Temple's bound with a proved gap for a 12-site piece of the triangular lattice in the Hubbard model

The sites, with one orbital each, lie on a triangular grid:

 1   2   3       4
       5   6   7   8
             9      10
              11  12

The 16 nearest-neighbour bonds are 1–2–3, 5–6–7–8, 11–12, 2–5, 3–5, 3–6, 4–7, 4–8, 6–9, 7–9, 8–10, 9–11 and 10–12. The Hamiltonian is H = −t Σ hᵢⱼ + U Σ nᵢ↑nᵢ↓, where hᵢⱼ = Σσ (c†ᵢσ cⱼσ + h.c.) hops along a bond. Here t = 1 and U = 8, so energies are in units of t.

With four electrons and total spin 0, this finite lattice model has 1,716 multiplets, with energies E₀ ≤ E₁ ≤ …. We bound E₀ from both sides, using only products of the Hamiltonian with vectors.

Bounds are rounded outwards: lower ones (including Temple's ρ) down, and upper ones (the mean energies) up. Differences and percentages come from the printed numbers.

Temple's inequality says that a state with mean energy m and variance σ² gives E₀ ≥ m − σ²/(ρ − m), provided that m < ρ ≤ E₁. It follows from ⟨(H − E₀)(H − ρ)⟩ ≥ 0. A Ritz value for E₁ is an upper bound, so it can't serve as ρ. But the repulsion is positive, so no level Eⱼ falls as U grows, and at U = 0 all are known. The one-electron levels are −3.0629, −2.3112, −1.4142, −1.3274, −0.5308, 0.2084, 0.7748, 1, 1.2297, 1.4142, 2 and 2.0193. Listing their occupations from the lowest up, the free singlets begin:

level | occupations | energy
E₀ | 22 | −10.7482
E₁ | 211 | −9.8512
E₂ | 2101 | −9.7644
E₃ | 121 | −9.0995
E₄ | 1201 | −9.0127
E₅ | 21001 | −8.9678
E₆ | 202 | −8.9542
E₇ | 2011 | −8.8674
E₈ | 2002 | −8.7806
E₉ | 210001 | −8.2286

The free E₁ gives ρ = −9.852, but at U = 8 the best trial state has m = −9.2196935, which is above it. So start from E₉ ≥ −8.229 and raise U in steps, with the start and the steps planned from the numerical low spectrum up to the final U. Eⱼ ≥ x means that at most j levels lie below x, so finding i of them in a window under x leaves at most j − i below the window, there and at all larger U. Residuals verify each value to 10⁻⁴ (0.05 s in all, without the planning).

U | known | eigenvalues found below that | conclusion
1.4 | E₉ ≥ −8.229 | −8.2383 | E₈ ≥ −8.239
2 | E₈ ≥ −8.239 | −8.2612, −8.3170, −8.3870, −8.4311 | E₄ ≥ −8.432
3.2 | E₄ ≥ −8.432 | −8.4472 | E₃ ≥ −8.448
6 | E₃ ≥ −8.448 | −8.4578 | E₂ ≥ −8.458
8 | E₂ ≥ −8.458 | −8.5882 | E₁ ≥ −8.589

So ρ = −8.589 is valid at U = 8, whereas such a chain from E₇ or E₈ is estimated to end near −9.09 or −9.06. The trial states are Lanczos vectors grown from the free ground singlet, which has Σ⟨nᵢ↑nᵢ↓⟩ = 0.00133 + 0.05075 + 2×0.07196 + 0.02288 + 0.05836 + 0.08782 + 0.04709 + 0.02129 + 0.00520 + 0.00172 + 0.00130 = 0.44166, and so m ≈ −10.7482 + 8×0.44166. The tridiagonal matrix begins with −7.21, 3.83, 12.16, −0.32, 3.43 on its diagonal and 4.58, 4.99, 8.40, 4.66 beside it. Lehmann's bound is Temple's for the vector of the same Krylov space that makes it highest. Widths are shares of the 2.01 that m gains in all.

Lanczos steps | m ≥ E₀ | σ² | ρ − m | Temple | width | Lehmann | width
0 | −7.214 | 21.0 | −1.375 | no bound | – | no bound | –
1 | −8.867 | 2.87 | 0.278 | −19.2 | 514% | −18.6 | 484%
2 | −9.013 | 0.520 | 0.424 | −10.24 | 61% | −10.05 | 52%
3 | −9.112 | 0.397 | 0.523 | −9.88 | 38% | −9.52 | 20%
4 | −9.157 | 0.182 | 0.568 | −9.48 | 16% | −9.33 | 8.6%
6 | −9.199 | 0.0752 | 0.610 | −9.33 | 6.5% | −9.245 | 2.3%
8 | −9.2127 | 0.0227 | 0.6237 | −9.250 | 1.9% | −9.226 | 0.66%
10 | −9.2172 | 0.00934 | 0.6282 | −9.233 | 0.79% | −9.2209 | 0.18%
12 | −9.21885 | 0.00400 | 0.62985 | −9.2253 | 0.32% | −9.2200 | 0.057%
15 | −9.21958 | 0.000501 | 0.63058 | −9.22038 | 0.040% | −9.21973 | 0.0075%
20 | −9.21968929 | 0.000020 | 0.63068929 | −9.219722 | 0.0016% | −9.219695 | 0.00028%
25 | −9.2196935 | 0.00000054 | 0.6306935 | −9.219695 | 0.000075% | −9.219694 | 0.000025%

Taking E₀ ≈ −9.2196935, after six steps the upper bound is off by 0.021 and Temple's by 0.11. The inequality allows the admixed states to sit at ρ, 0.631 above E₀, while their typical excitation energy σ²/(m − E₀) is 0.0752/0.021 ≈ 3.6. Temple's last bound is −9.219695, and Lehmann's best gives −9.219694 ≤ E₀ ≤ −9.2196935. This singlet is nondegenerate, with the next at least 0.6306935 higher.